Critical couplings of the tail 1/r⁸ + 1/r¹² outside a hard core in two dimensions, from Birman–Schwinger traces

In the continuum in two dimensions, H = −∇² − g v(r) (ħ = 1, mass ½), with v(r) = 1/r⁸ + 1/r¹² outside a hard core at r = 1, where the wavefunction vanishes. Bound states with |m| = 1 appear at couplings g₁ < g₂ < …. Bound the first two from the sums Tₙ = Σⱼ gⱼ⁻ⁿ, then repeat for |m| = 2 and for |m| = 3.

Bounds are rounded outwards (lower ones down, upper ones up). Percentages come from the printed numbers.

At zero energy the decaying radial function is f/r, with f″ − f′/r = −g v f and f(∞) = 1. It fits the core when the Jost function D(g) = f(1) vanishes. In f = Σ(−g)ⁿfₙ, with f₀ = 1, the step from v fₙ to fₙ₊₁ turns r^(−p) into r^(2−p)/((p − 2)p). With D = Σ(−g)ⁿdₙ:

v f₀ = 1/r⁸ + 1/r¹²
f₁ = 1/(48r⁶) + 1/(120r¹⁰)
d₁ = 1/48 + 1/120 = 7/240 ≈ 0.02916667
v f₁ = 1/(48r¹⁴) + 7/(240r¹⁸) + 1/(120r²²)
f₂ = 1/(8064r¹²) + 7/(69120r¹⁶) + 1/(52800r²⁰)
d₂ = 1/8064 + 7/69120 + 1/52800 = 6499/26611200 ≈ 0.0002442205
d₃ = 11339/11860992000, d₄ ≈ 2.160849×10⁻⁹, d₅ ≈ 3.176349×10⁻¹², d₆ ≈ 3.277601×10⁻¹⁵

Decimals are shown rounded, and later steps use unrounded values. D is the determinant Π(1 − g/gⱼ) of a positive kernel, so T₁ = d₁, T₂ = d₁T₁ − 2d₂, and so on by Newton's identities:

T₂ = 49/57600 − 6499/13305600 = 241/665280 ≈ 0.0003622535
T₃ = 241/22809600 − 6499/912384000 + 11339/3953664000 = 499/79073280 ≈ 6.310602×10⁻⁶
T₄ ≈ 1.840592×10⁻⁷ − 8.846972×10⁻⁸ + 2.788307×10⁻⁸ − 8.643397×10⁻⁹ ≈ 1.148292×10⁻⁷
T₅ ≈ 2.107174×10⁻⁹, T₆ ≈ 3.873869×10⁻¹¹

Positivity means Tₙ^(−1/n) < g₁ < Tₙ₋₁/Tₙ. By Bonferroni's inequalities, the first zero of D cut off at order n is a lower bound for odd n and an upper one for even n. A validated node count gives 54.365194 < g₁ < 54.365195, and brackets give each printed bound's relative error, from the middle of that interval.

n | Tₙ^(−1/n) | Tₙ₋₁/Tₙ | zero at order n
1 | 34.2 (37%) | none | 34.2 (37%)
2 | 52.5 (3.4%) | 80.6 (48%) | none
3 | 54.11 (0.47%) | 57.5 (5.8%) | 52.8 (2.9%)
4 | 54.323 (0.078%) | 54.96 (1.1%) | 54.52 (0.28%)
5 | 54.3575 (0.014%) | 54.50 (0.25%) | 54.3569 (0.015%)
6 | 54.3637 (0.0027%) | 54.395 (0.055%) | 54.36555 (0.00065%)

Four traces also define a 2×2 Ritz problem, (T₁ − gT₂)(T₃ − gT₄) = (T₂ − gT₃)², or g² − 599.4384g + 29788.28 = 0. Its roots G₁ ≈ 54.6818 and G₂ ≈ 544.76 give g₁ ≤ 54.69, 1.8 times closer than T₃/T₄, and g₂ ≤ 545. Taking G₂⁻⁴ ≈ 1.14×10⁻¹¹ out of T₄ raises that trace's bound from 54.3233 to g₁ ≥ 54.3247, which removes 3.3% of its error. Taking G₁⁻² ≈ 0.00033444 out of T₂ gives g₂ ≥ 189, which is 19% below the node count's g₂ ≈ 233.00.

For |m| = 2, the divisor is (p − 2)(p + 2):
v f₀ = 1/r⁸ + 1/r¹²
f₁ = 1/(60r⁶) + 1/(140r¹⁰)
d₁ = 1/60 + 1/140 = 1/42 ≈ 0.02380952
v f₁ = 1/(60r¹⁴) + 1/(42r¹⁸) + 1/(140r²²)
f₂ = 1/(11520r¹²) + 1/(13440r¹⁶) + 1/(67200r²⁰)
d₂ = 1/11520 + 1/13440 + 1/67200 = 71/403200 ≈ 0.0001760913
v f₂ = 1/(11520r²⁰) + 13/(80640r²⁴) + 1/(11200r²⁸) + 1/(67200r³²)
f₃ = 1/(4561920r¹⁸) + 1/(3548160r²²) + 1/(8736000r²⁶) + 1/(68544000r³⁰)
d₃ = 1/4561920 + 1/3548160 + 1/8736000 + 1/68544000 = 11117/17643225600 ≈ 6.301002×10⁻⁷
d₄ ≈ 1.327326×10⁻⁹
T₂ = 1/1764 − 71/201600 = 101/470400 ≈ 0.0002147109
T₃ = 101/19756800 − 71/16934400 + 11117/5881075200 = 5623/2001199200 ≈ 2.809815×10⁻⁶
T₄ ≈ 6.6900363×10⁻⁸ − 3.7808712×10⁻⁸ + 1.5002386×10⁻⁸ − 5.309304×10⁻⁹ ≈ 3.878473×10⁻⁸
Then g² − 740.3252g + 48097.95 = 0, so 71.260 ≤ g₁ ≤ 71.97 and, from T₂, 215 ≤ g₂ ≤ 669.

For |m| = 3, the divisor is (p − 2)(p + 4):
v f₀ = 1/r⁸ + 1/r¹²
f₁ = 1/(72r⁶) + 1/(160r¹⁰)
d₁ = 1/72 + 1/160 = 29/1440 ≈ 0.02013889
v f₁ = 1/(72r¹⁴) + 29/(1440r¹⁸) + 1/(160r²²)
f₂ = 1/(15552r¹²) + 29/(506880r¹⁶) + 1/(83200r²⁰)
d₂ = 1/15552 + 29/506880 + 1/83200 = 118787/889574400 ≈ 0.0001335324
d₃ ≈ 4.404456×10⁻⁷, d₄ ≈ 8.693781×10⁻¹⁰
T₂ = 841/2073600 − 118787/444787200 = 24643/177914880 ≈ 0.0001385101
T₃ ≈ 2.7894386×10⁻⁶ − 2.6891941×10⁻⁶ + 1.3213368×10⁻⁶ ≈ 1.421581×10⁻⁶
T₄ ≈ 2.862907×10⁻⁸ − 1.849558×10⁻⁸ + 8.870085×10⁻⁹ − 3.477512×10⁻⁹ ≈ 1.552606×10⁻⁸
Then g² − 893.1674g + 72858.14 = 0, so 89.58 ≤ g₁ ≤ 90.9 and, from T₂, 240 ≤ g₂ ≤ 803.

In these two cases node counts give g₁ ≈ 71.349 and 89.753, and g₂ ≈ 270.41 and 309.03, so g₂/g₁ goes from 4.29 to 3.79 and 3.44. Bargmann's 1/T₁ now falls short of g₁ by 41% and 45%, and T₂^(−1/2) by 4.3% and 5.3%. Since 90.9 < 189, the first |m| = 3 level binds before the second |m| = 1 level.